Bounds on the lowest ²Σ⁺ and ⁴Π levels of BLi⁵⁺ at R = 0.4 bohr

Three electrons move in the continuum around fixed nuclei: B and Li are a distance R apart, where R = 0.4. In atomic units Ĥ = h₁ + h₂ + h₃ + 1/r₁₂ + 1/r₁₃ + 1/r₂₃, with h = −∇²/2 − 5/r_B − 3/r_Li. Energies omit the nuclear repulsion, 15/0.4 = 37.5. The point group is C∞v, of whose rotations about the z axis only multiples of 45° are used to sort the states. In each of the sectors ²Σ⁺ (totally symmetric) and ⁴Π (transforming like x), the levels are E₀ ≤ E₁ ≤ …, with each multiplet counted once. Enclose E₀.

Bounds are rounded outwards (lower ones and ρ down, upper ones up). Percentage gaps come from the printed numbers.

The simplest bound unites the centres. With the hydrogen-like g_A = −∇²/2 − 8/r_A, h = (5/8)g_B + (3/8)g_Li, so dropping the repulsion and filling each g's shells gives at least −72 for doublets (1s² 2s) and −48 for quartets (1s 2s 2p). The states of h below −1.62 are counted by the eigenvalues above 1 of its Birman–Schwinger kernel. Expanding that in 1300 Sturmians, with a bound on the rest, shows that eigenvalue number 31 is at most 0.92, so there are only 30: 10×σ + 6×π + 3×δ + φ. Gaussian orbitals |i⟩ approximate those, and 3×π + 3×σ + δ more allow for correlation. Bounds on their residuals prove h ≥ Σ eᵢ|i⟩⟨i| − 1.62(1 − P), where P projects on all 41. These are the main ones used below, with their radius about the centre of charge, their mean inverse distance from each kind of centre (which shows where they sit) and their e:

orbital | √⟨r²⟩ | ⟨1/r_B⟩ | ⟨1/r_Li⟩ | e
1σ | 0.330 | 4.94 | 3.04 | −20.438
2σ | 0.577 | 2.47 | 3.04 | −9.822
1π | 0.766 | 1.70 | 1.60 | −7.207
3σ | 1.02 | 1.51 | 1.22 | −6.271
4σ | 1.5 | 0.98 | 1.09 | −3.970
5σ | 1.3 | 0.95 | 0.96 | −3.679
2π | 1.4 | 0.91 | 0.91 | −3.602
1δ | 1.4 | 0.85 | 0.84 | −3.460
3π | 1.8 | 0.80 | 0.77 | −3.320
1φ | 2.4 | 0.49 | 0.49 | −1.982

Without repulsion a configuration has its bare energy, the sum of its e. Bazley's projection restores part of the repulsion: by Cauchy–Schwarz, 1/r₁₂ is at least the operator that is (Q r₁₂ Q)⁻¹ on a set Q of orbital pairs and 0 elsewhere. One use of it is to split Ĥ into pairs, as half the sum of hᵢ + hⱼ + 2/rᵢⱼ. Each term is then above −27.035 (³Σ⁺) as a triplet and −35.253 (¹Σ⁺) as a singlet. That gives (3/4)(−27.035 − 35.253) ≥ −46.716 for doublets, which have on average 3/2 pairs of each kind, and (3/2)(−27.035) ≥ −40.553 for quartets, whose three pairs are all triplets. With the three projected repulsions kept together, a state with an electron outside P is only known to lie above the other two electrons' bound plus that electron's −1.62. That is a ceiling on the bounds, at −37.991 − 1.62 = −39.611 for doublets and −28.613 − 1.62 = −30.233 for quartets. With all pairs in Q, the sectors with the lowest bounds are:

sector | lowest configuration | bare | configurations | E₀ ≥
²Σ⁺ | (1σ)² 2σ | −20.438 − 20.438 − 9.822 = −50.698 | 2402 | −44.324
²Π | (1σ)² 1π | −20.438 − 20.438 − 7.207 = −48.083 | 3718 | −42.381
²Δ | (1σ)² 1δ | −20.438 − 20.438 − 3.460 = −44.336 | 2860 | −39.976
²Φ | (1σ)² 1φ | −20.438 − 20.438 − 1.982 = −42.858 | 2022 | ceiling
⁴Π | 1σ 2σ 1π | −20.438 − 9.822 − 7.207 = −37.467 | 1747 | −33.234
⁴Σ⁺ | 1σ 2σ 3σ | −20.438 − 9.822 − 6.271 = −36.531 | 1012 | −32.833
⁴Σ⁻ | 1σ (1π)² | −20.438 − 7.207 − 7.207 = −34.852 | 908 | −30.996
⁴Δ | 1σ 2σ 1δ | −20.438 − 9.822 − 3.460 = −33.720 | 1325 | −30.629
⁴Φ | 1σ 2σ 1φ | −20.438 − 9.822 − 1.982 = −32.242 | 923 | ceiling

The next bare energies in ²Σ⁺ are (1σ)² 3σ at −47.147, (1σ)² 4σ at −44.846 and (1σ)² 5σ at −44.555. The next bare energies in ⁴Π are 1σ 1π 3σ at −33.916, 1σ 2σ 2π at −33.862 and 1σ 2σ 3π at −33.580. With Q limited to pairs of the lowest orbitals (29 s in all), the ceiling and the first two levels' bounds are:

orbitals | ²Σ⁺ ceiling | E₀ ≥ | E₁ ≥ | ⁴Π ceiling | E₀ ≥ | E₁ ≥
2 | −40.033 | −45.116 | −44.685 | −30.420 | −36.008 | −33.918
4 | −40.018 | −45.100 | −44.670 | −30.420 | −33.646 | −32.668
5 | −39.959 | −45.015 | −42.568 | −30.397 | −33.612 | −32.380
7 | −39.947 | −44.934 | −42.547 | −30.366 | −33.576 | −32.349
13 | −39.941 | −44.923 | −42.535 | −30.364 | −33.516 | −30.881
18 | −39.922 | −44.877 | −42.470 | −30.349 | −33.494 | −30.856
30 | −39.913 | −44.866 | −42.447 | −30.347 | −33.478 | −30.845
35 | −39.862 | −44.713 | −42.376 | −30.307 | −33.391 | −30.804
41 | −39.611 | −44.324 | −42.029 | −30.233 | −33.234 | −30.701

For a normalized ψ of K symmetrized correlated Gaussians, λ = ⟨Ĥ⟩ is an upper bound and r = (Ĥ − λ)ψ is the residual. If λ < ρ ≤ E₁, then (Ĥ − E₀)(Ĥ − ρ) ≥ 0, which gives Temple's E₀ ≥ λ − ‖r‖²/(ρ − λ). Even with half its kinetic energy, h is certified to stay above −34. So with T the electrons' kinetic energy and any s > 0, Ĥ + c ≥ (T + s)/2 for c = 102 + s/2. Dividing the product by Ĥ + c discounts the residual's short wavelengths, and gives the weighted bound E₀ ≥ λ − μ(ρ + c)/(ρ − λ) for a certified μ ≥ 2⟨r|(T + s)⁻¹|r⟩. Both norms are rounded up far enough to cover the rounding of λ.

²Σ⁺ has ρ = −42.03, s = 20 and c = 112:

K | λ | ‖r‖² | μ | Temple's bound | weighted bound | seconds
4 | −42.736 | 353 | 1.78 | −542.8 | −219.148 | 0.3
8 | −43.487 | 266 | 0.803 | −226.1 | −82.050 | 0.7
16 | −43.774 | 185 | 0.400 | −149.9 | −59.823 | 1.7
32 | −43.933 | 120 | 0.122 | −107.0 | −48.419 | 4.0
64 | −43.980 | 61.9 | 0.0281 | −75.8 | −44.989 | 12
128 | −43.990 | 29.9 | 0.00540 | −59.3 | −44.183 | 39
256 | −43.9918 | 14.4 | 0.00105 | −51.34 | −44.0293 | 150

In the last row ρ − λ = 1.9618, so the weighted bound subtracts 0.00105·69.97/1.9618 ≤ 0.0375.

⁴Π has ρ = −30.71, s = 20 and c = 112 (its Gaussians also reach ⁴Φ, which Bazley's bound puts above −30.233):

K | λ | ‖r‖² | μ | Temple's bound | weighted bound | seconds
4 | −32.237 | 228 | 1.25 | −181.6 | −98.781 | 0.5
8 | −32.763 | 161 | 0.584 | −111.2 | −55.887 | 1.0
16 | −33.040 | 106 | 0.206 | −78.6 | −40.228 | 2.7
32 | −33.136 | 66.3 | 0.0650 | −60.5 | −35.315 | 7.1
64 | −33.161 | 36.6 | 0.0184 | −48.1 | −33.772 | 22
128 | −33.168 | 16.7 | 0.00434 | −39.97 | −33.312 | 70
256 | −33.1696 | 11.0 | 0.000963 | −37.65 | −33.2015 | 260

In the last row ρ − λ = 2.4596, so the weighted bound subtracts 0.000963·81.29/2.4596 ≤ 0.0319.

Here are the lower bounds together. In brackets is each one's gap to the best upper bound, relative to the ionization energy (the ion's ground energy, from a separate trial function, less this level's upper bound: −37.774 + 43.991 = 6.217 for ²Σ⁺) and the mean electron repulsion (4.062 for ⁴Π).

method | ²Σ⁺ | ⁴Π
united centres | −72 (451%) | −48 (365%)
bare | −50.698 (108%) | −37.467 (106%)
pairs | −46.716 (44%) | −40.553 (182%)
Bazley, 41 orbitals | −44.324 (5.3%) | −33.234 (1.6%)
Temple | −51.34 (118%) | −37.65 (110%)
weighted | −44.0293 (0.60%) | −33.2015 (0.79%)
E₀ ∈ | [−44.0293, −43.9918] | [−33.2015, −33.1696]

⁴Π − ²Σ⁺ is in [10.7903, 10.8597], and the first row whose bound on ⁴Π proves that order is "bare". Adding 37.5 for the centres puts ²Σ⁺ above −6.530, at least 19.942 above separated ground-state B³⁺ + Li²⁺ (at most −(5 − 5/16)² − 9/2 ≤ −26.472, by a screened 1s² trial function). The lowest doublet is ²Σ⁺, as the same methods give ²Π ≥ −42.381, ²Δ ≥ −39.976 and at least −39.611 in every other sector. The lowest quartet is ⁴Π, as the same methods give ⁴Σ⁺ ≥ −32.833, ⁴Σ⁻ ≥ −30.996, ⁴Δ ≥ −30.629 and at least −30.233 in every other sector. The last trial functions have these means, which are not bounds (Σ runs over the electrons or their pairs, and equivalent centres are averaged):

state | kinetic energy | r₁₂ | Σ1/rᵢⱼ | Σ1/r_B | Σ1/r_Li
²Σ⁺ | 32.989 | 0.645 | 6.326 | 11.512 | 8.583
⁴Π | 27.586 | 0.895 | 4.062 | 8.633 | 7.218